Bose–Hubbard model on the diamond chain at filling 2

Each site of the infinite diamond chain (each hub A is linked to the next through two B sites, which share a rung) holds any number of bosons, n = b†b. An A site (1/3 of all) has 4 side bonds, and a B site has 2 side bonds and 1 rung bond.
H = −Σ_side K_ij − Σ_rung K_ij + Σ u_i, with K_ij = b_i†b_j + h.c. and u = 30n(n − 1).
Bound e, the lowest energy per site at mean density ⟨n⟩ = 2.

Bounds and percentage ranges are rounded outwards (lower ends down, upper ends up). Gaps and other percentages come from the printed numbers.

Anderson's bound writes H as a sum of overlapping cluster Hamiltonians h, each at least its lowest level. A chemical potential handles the density: replacing u by v = u − 80n shifts e by −160. Each h conserves N = Σ n, so small N can be diagonalized (levels at or near the minimum are rounded down, to certified floors). For the tail of large N, h is bounded by a sum of one-site floors, since ±K_ij ≤ n_i + n_j.
A side bond, from A to B, has h = −K₁₂ + ¼v₁ + (1/3)v₂. On |0, 4⟩, |1, 3⟩, |2, 2⟩, |3, 1⟩, |4, 0⟩ it is [40/3, −2, 0, 0, 0; −2, −40, −√6, 0, 0; 0, −√6, −175/3, −√6, 0; 0, 0, −√6, −125/3, −2; 0, 0, 0, −2, 10]. For N = 0…4 the lowest levels are 0, −26.8134, −46.9053, −54.7497, −58.99746. For whole n the floor is 7.5n² − 28.5n ≥ 9n − 45 on A and 10n² − (113/3)n ≥ 9n − 160/3 on B, so h ≥ 9N − 295/3, which is at least −53.33334 from N = 5 on.
A rung bond has h = −K₁₂ + (1/3)(v₁ + v₂). On |2, 2⟩, |3, 1⟩, |4, 0⟩ (symmetrized) it is [−200/3, −2√3, 0; −2√3, −140/3, −2; 0, −2, 40/3]. For N = 0…4 the lowest levels are 0, −27.6667, −53.5314, −62.0713, −67.25105. For whole n the floor is 10n² − (113/3)n ≥ 10n − 166/3 on each end, so h ≥ 10N − 332/3, which is at least −60.66667 from N = 5 on.
So e ≥ 160 + 4/3 × (−58.99746) + 1/3 × (−67.25105) ≥ 58.9197.

For the star of bonds around an A site, let h be 0.89u − 79.3n at the centre, plus the mean of 0.22u − 17.8n − 2.08K over its 4 side neighbours. For N = 0…14 the lowest levels are 0, −79.3144, −105.3005, −109.9433, −114.4931, −118.945, −123.291, −124.7784, −126.0816, −127.1969, −128.10561, −126.4439, −124.5042, −122.2894, −119.7664. For whole n the floor is 26.7n² − 108.08n ≥ 3n − 115.36 on the centre and 1.65n² − 6.62n ≥ 3n − 14.01 on each of 4 tips, so h ≥ 3N − 171.4, which is at least −126.4 from N = 15 on.
For the star of bonds around a B site, let h be 0.84u − 74.9n at the centre, plus the mean of 0.055u − 4.55n − 0.96K over its 2 side neighbours, plus 0.05u − 4.6n − 0.5K for its rung neighbour. For N = 0…12 the lowest levels are 0, −74.9099, −99.4664, −104.1111, −106.4852, −108.7642, −110.4139, −111.1783, −111.75946, −110.9662, −109.918, −108.4998, −106.0546. For whole n the floor is 25.2n² − 101.56n ≥ 3n − 108.32 on the centre, 0.825n² − 3.58n ≥ 3n − 13.12 on each of 2 tips and 1.5n² − 6.6n ≥ 3n − 15.3 on one tip, so h ≥ 3N − 149.86, which is at least −110.86 from N = 13 on.
The stars add up to H with u replaced by u − 88.4n, so e ≥ 176.8 + 1/3 × (−128.10561) + 2/3 × (−111.75946) ≥ 59.5918.

Trial states bound e from above. The best Gutzwiller product of one-site states that was found has n = 2. On-site energy 60 and hopping 0 give e ≤ 60.0000. Products of clusters of 2 sites, holding 1/4 of the side bonds and 1/2 of the rung bonds, give 59.9004. A pair gas starts from n = 2 everywhere, with energy 60. Exciting a bond to (|3, 1⟩ + |1, 3⟩)/√2 costs Δ = 60, with matrix element τ = 2√3 on side and rung bonds. Let ψ be the square root of a distribution that excites disjoint bonds with weight y² each, y = 0.057. As ψ ≥ 0 and no off-diagonal element of H is positive, other hops can be dropped, and a bond that is excited with probability w adds at most w(Δ − 2τ/y). The monomer–dimer recursion gives w ≥ 0.003187 and 0.003197. With 4/3 and 1/3 bonds per site that adds at most −0.3271, so e ≤ 59.6729. Matrix-product states of bond dimension 2, 4, 8 and 12 give 59.8231, 59.6417, 59.6320 and 59.6316.

In the table, a cluster's bonds first have equal weights within a class, each with its share of its ends. Then each u, n and bond gets its own weight. The chemical potential is optimized for every entry. Sectors up to the listed N (lower for a row's smaller clusters) are certified one by one, on symmetric states, which hold the lowest level by Perron–Frobenius. A double star is a bond and every bond that touches it. A star's rim is the bonds among its tips. 'With all neighbours' adds every adjacent site, and all bonds among them. An asterisk means that the tail's floor is reached, so a higher N could do better. Gaps from the reweighted bounds to 59.6316 are relative to T = 0.774, the size of the hopping energy in the matrix-product state.
clusters | sites | N ≤ | states in the largest sector | e ≥ (equal) | e ≥ (reweighted) | gap | seconds
bonds | 2, 2 | 24 | 25 | 58.9207 | 58.9241 | 91% | 0.3
triangles | 3 | 9 | 30 | 59.3403 | 59.3403 | 38% | 0.06
two triangles on one bond | 4 | 12 | 140 | 59.5218 | 59.5218 | 14% | 0.2
stars | 5, 4 | 14 | 252 | 59.4779 | 59.5922 | 5.1% | 0.9
stars with their rims | 5, 4 | 14 | 490 | 59.5188 | 59.5928 | 5.0% | 0.7
double stars | 6, 4 | 21 | 36322 | 59.5309 | 59.6212* | 1.3% | 56
triangles with all neighbours | 6 | 21 | 20020 | 59.5560 | 59.6238 | 1.0% | 14
bonds with all neighbours | 6, 4 | 21 | 20020 | 59.5401 | 59.6233 | 1.1% | 14

Once averaged over the lattice's symmetries, a state has the same ⟨n⟩, ⟨u⟩ and ⟨K⟩ throughout each class, and reweighting exploits that. The optimum of the equally weighted triangles with all neighbours has these uncertified averages:
part | averages | its best share of the class's u or K
α: 1 A site of degree 4 | ⟨n⟩ = 2.00, ⟨u⟩ = 60.57 | 0.99
β: 2 B sites of degree 3 | ⟨n⟩ = 2.00, ⟨u⟩ = 60.42 | 0.97
γ: 2 B sites of degree 2 | ⟨n⟩ = 2.00, ⟨u⟩ = 60.43 | 0.03
δ: 1 A site of degree 2 | ⟨n⟩ = 2.00, ⟨u⟩ = 60.57 | 0.01
2 side bonds α–β | ⟨K⟩ = 0.48 | 0.50
2 side bonds α–γ | ⟨K⟩ = 0.58 | 0.26
1 rung bond β–β | ⟨K⟩ = 0.47 | 1.00
2 side bonds β–δ | ⟨K⟩ = 0.64 | 0.24
1 rung bond γ–γ | ⟨K⟩ = 0.61 | <0.01
After reweighting, ⟨u⟩ = 60.36 to 60.50 on A sites, ⟨u⟩ = 60.36 to 60.38 on B sites, ⟨K⟩ = 0.48 on side bonds and ⟨K⟩ = 0.50 to 0.57 on rung bonds. Leaving the weights of n, of u or of the bonds unoptimized gives 59.5703, 59.5638 or 59.5607. With all weights free, also making equivalent sites agree on every P(n) up to n = 5 gives 59.6242. Thus 59.6242 ≤ e ≤ 59.6316, and the Gutzwiller bound is too high by 47% to 49% of T.

With the hopping scaled by s, using reweighted stars with their rims:
s | e ≥ | Gutzwiller e ≤ | its largest |⟨b⟩|
1/4 | 59.9781 | 60.0000 | 0
1/2 | 59.9079 | 60.0000 | 0
3/4 | 59.7822 | 60.0000 | 0
5/4 | 59.3319 | 60.0000 | 0
3/2 | 58.9920 | 60.0000 | 0
2 | 58.0544 | 59.9045 | 0.57
As e is concave in s, the true hopping energy at s = 1 is at least (59.3319 − 59.6316)/0.25 = −1.1988 and at most (59.6316 − 59.7822)/0.25 = −0.6024.